Ground-state bootstrap of a Kerr oscillator with one- and three-photon driving

A bosonic mode a has, with no cut-off on the number of quanta,
  H = a†²a² − 4a†a + (a† + a) + (a†³ + a³).
Bound its lowest eigenvalue E₀ on both sides.

Bounds, including derived ones, are rounded outwards (lower ones down, upper ones up). Widths and growth factors come from the printed numbers, and keep two significant digits.

Means are taken in a ground state, averaged over complex conjugation, so they are real. The equation of motion is
  [a, H] = 2a†a² + 3a†² − 4a + 1
For y(m, n) = ⟨a†ᵐaⁿ⟩, stationarity is the recursion
  2(m − n) y(m + 1, n + 1) − 3n y(m + 2, n − 1) + 3m y(m − 1, n + 2) + (m − n)(m + n − 5) y(m, n) − 3n(n − 1) y(m + 1, n − 2) − n y(m, n − 1) + m y(m − 1, n) + 3m(m − 1) y(m − 2, n + 1) − n(n − 2)(n − 1) y(m, n − 3) + m(m − 2)(m − 1) y(m − 3, n) = 0
Some of its first cases, as ⟨[O, H]⟩ = 0, are
  O = a: 2⟨a†a²⟩ + 3⟨a²⟩ − 4⟨a⟩ + 1 = 0
  O = a²: 4⟨a†a³⟩ + 6⟨a†a²⟩ − 6⟨a²⟩ + 8⟨a⟩ = 0
  O = a†a²: 2⟨a†²a³⟩ − 3⟨a⁴⟩ + 6⟨a†a³⟩ − 2⟨a†a²⟩ + 5⟨a²⟩ + 2⟨a†a⟩ = 0
  O = a³: 6⟨a†a⁴⟩ + 9⟨a†²a²⟩ − 6⟨a³⟩ + 3⟨a²⟩ + 18⟨a†a⟩ + 6 = 0
No operator lowers the ground energy, so ⟨O†[H, O]⟩ ≥ 0:
  O = a: −2⟨a†²a²⟩ − 3⟨a³⟩ + 4⟨a†a⟩ − ⟨a⟩ ≥ 0
  O = a†: 2⟨a†²a²⟩ + 3⟨a³⟩ + ⟨a⟩ − 4 ≥ 0
  O = a†a: −9⟨a³⟩ − ⟨a⟩ ≥ 0
  O = a²: −4⟨a†³a³⟩ − 6⟨a†a⁴⟩ + 6⟨a†²a²⟩ − 6⟨a³⟩ − 2⟨a†a²⟩ ≥ 0
  O = a†²: 4⟨a†³a³⟩ + 6⟨a†a⁴⟩ + 18⟨a†²a²⟩ + 18⟨a³⟩ + 2⟨a†a²⟩ + 4⟨a⟩ − 12 ≥ 0

For a short certificate, H equals −26.7 + v†Gv, where the positive pivots of G's Gaussian elimination show that it is a sum of squares:
  v = (a², a†a, a, a†, 1), G = [0.526, 0, 0.16, 1, −0.18; 0, 0.474, −0.332, 0.172, −3.39; 0.16, −0.332, 0.316, 0.18, 2.36; 1, 0.172, 0.18, 1.99, −1.532; −0.18, −3.39, 2.36, −1.532, 24.71], pivots ≈ 0.53, 0.47, 0.035, 0.026, 0.28
So E₀ ≥ −26.7.

By themselves, squares O†O with O above degree 2 add nothing, since their leading terms can't cancel. They count in the rows that impose both ⟨O†O⟩ ≥ 0 and ⟨O†[H, O]⟩ ≥ 0. The table has the least and greatest ⟨H⟩ that the constraints allow, for all O up to a degree, from exactly checked semidefinite duals. The width between them is relative to 0.162, the best upper bound's gain over the best coherent state, whose energy is about −22.314.

constraints | free moments | lower | upper | width | seconds
squares only | 8 | −23.933 | none | — | 0.01
both, degree 2 | 8 | −23.933 | −3.748 | 120 | 0.03
both, degree 3 | 11 | −22.522 | −7.549 | 92 | 0.04
both, degree 4 | 14 | −22.475684 | −14.427 | 50 | 0.06
both, degree 5 | 17 | −22.47564918 | −15.504 | 43 | 0.2
both, degree 6 | 20 | −22.475649062 | −22.4698 | 0.036 | 0.4
both, degree 7 | 23 | −22.475649062 | −22.475649058 | 2.5×10⁻⁸ | 0.9

A trial state with 70 oscillator states gives E₀ ≤ −22.475649061. With constraints left out at degree 6, and a looser tolerance that alone can cost up to 2×10⁻⁹, each bound's distance from the opposite end of the best interval, [−22.475649062, −22.475649061], grows by the factor in brackets:

restriction | lower | upper
O above degree 2 only annihilates | −22.541 (×6.5×10⁷) | −6.788 (×2700)
O above degree 2 has at most one creation operator | −22.47580 (×1.5×10⁵) | −14.891 (×1300)
⟨O†[H, O]⟩ ≥ 0 only to degree 5, stationarity kept | −22.475649063 (×2.0) | −22.457 (×3.2)
⟨O†O⟩ only to degree 5 | −22.475649066 (×5.0) | −22.353 (×21)

With ⟨H⟩ at most the trial state's energy, the constraints bound other means, beside uncertified values.

mean of | certified at degree 6 | an optimum with squares only
a†a | [5.78668, 5.78669] | 6.20
a†²a² | [34.16744, 34.16745] | 33.77
a† + a | [−4.80736, −4.80735] | −1.87
a†² + a² | [11.65557, 11.65558] | 4.00

The best coherent state, rounded to a = −2.4, gives E₀ ≤ −22.310. The ratio ⟨a†²a²⟩/⟨a†a⟩² is in [1.0203, 1.0204], so the quanta are bunched. The variance of i(a† − a) is in [0.9177, 0.9179], below the vacuum's 1.